Two proposed lower bounds for three attracting masses, 1, 2 and 7

In the 3D continuum (ħ = 1), three particles with masses 1, 2 and 7 have
H = p₁²/2 + p₂²/4 + p₃²/14 − 3/r₁₂ − 2/r₁₃ − 1/r₂₃.
E is the bottom of the spectrum at zero total momentum.
Test these claims.
(a) Replace each −g/r by its tangent in r², −3g/(2d) + gr²/(2d³), with g/d³ = 0.4mᵢmⱼ. All six modes then have frequency √4, so E ≥ 3√4 − 1.5·(7.2^(1/3) + 11.2^(1/3) + 5.6^(1/3)).
(b) The local energy of exp(−r₁₂ − 7r₁₃/8 − 7r₂₃/9) is at least its value for a large triangle, where the 1/r terms vanish and no cosine exceeds 1: E ≥ (−3 − 7/4 − 7/9 − 7/2 − 14/9 − 7/18)/4.

Final and intermediate bounds are rounded outwards (lower ones down, upper ones up) unless marked otherwise, with their coefficients rounded in the safe direction. The gap comes from the printed bounds.

1. A trial state. Any state's mean energy bounds E from above. Put r₁₂ = x + y, r₁₃ = x + z, r₂₃ = y + z, with volume r₁₂r₁₃r₂₃ dx dy dz. For the weight exp(−αx − βy − γz), let Π = αβγ. In units of 1/Π³, the overlap (the integral of 1) is 2(α + β + γ)(αβ + αγ + βγ) − 4Π, and the integral of 1/r₁₂ is 2α²β² + (α + β + γ)Π. By parts, ψ = e^(−F) has ⟨p²⟩ = ⟨∇²F⟩/2. Take ψ = exp(−3r₁₂/2 − 3r₁₃/2 − 2r₂₃).
ψ² has (α, β, γ) = (6, 7, 7), Π = 294 and overlap 2·20·133 − 4·294 = 4144. 1/r₁₂ gives 2·42² + 5880 = 9408, 1/r₁₃ gives 2·42² + 5880 = 9408 and 1/r₂₃ gives 2·49² + 5880 = 10682.
Then p₁² gives (3/2)·9408 + (3/2)·9408 = 28224, p₂² gives (3/2)·9408 + 2·10682 = 35476 and p₃² gives (3/2)·9408 + 2·10682 = 35476. The kinetic energy is (1/2)·28224 + (1/4)·35476 + (1/14)·35476 = 25515 and the net attraction is 3·9408 + 2·9408 + 10682 = 57722.
Multiplying the exponents by λ gives ⟨H⟩ ≤ 6.1571λ² − 13.929λ. At λ ≈ 1.131, E ≤ −13.929²/(4·6.1571) ≤ −7.877.

2. A bound that holds. Each of these momenta is conjugate to its pair's separation, and is squared using p₁ + p₂ + p₃ = 0:
k₁₂ = 0.57p₁ − 0.43p₂, k₁₂² = 0.57p₁² + 0.43p₂² − 0.2451p₃²
k₁₃ = 0.6p₁ − 0.4p₃, k₁₃² = 0.6p₁² − 0.24p₂² + 0.4p₃²
k₂₃ = p₂/2 − p₃/2, k₂₃² = −p₁²/4 + p₂²/2 + p₃²/2
The kinetic energy is at least 0.587k₁₂² + 0.34k₁₃² + 0.158k₂₃², term by term:
p₁²: 0.57·0.587 + 0.6·0.34 − (1/4)·0.158 ≤ 1/2
p₂²: 0.43·0.587 − 0.24·0.34 + (1/2)·0.158 ≤ 1/4
p₃²: −0.2451·0.587 + 0.4·0.34 + (1/2)·0.158 ≤ 1/14
As ak² − g/r ≥ −g²/(4a), E ≥ −(9/0.587 + 4/0.34 + 1/0.158)/4 ≥ −8.357.

3. The claims.
(a) comes to −2.917 (rounded down), and is false: the trial state lies at least 4.96 below it. −1/r is concave in r², so its tangents lie above it, and the number is an upper bound.
(b) comes to −2.744 (rounded down), and is false: the trial state lies at least 5.133 below it. Those exponents are half the cusp values, so −3/(2r₁₂) − 1/r₁₃ − 1/(2r₂₃) is left over and the local energy has no lower bound.

Result: −8.357 ≤ E ≤ −7.877. The gap is 6.1% of the trial state's total binding, 7.877.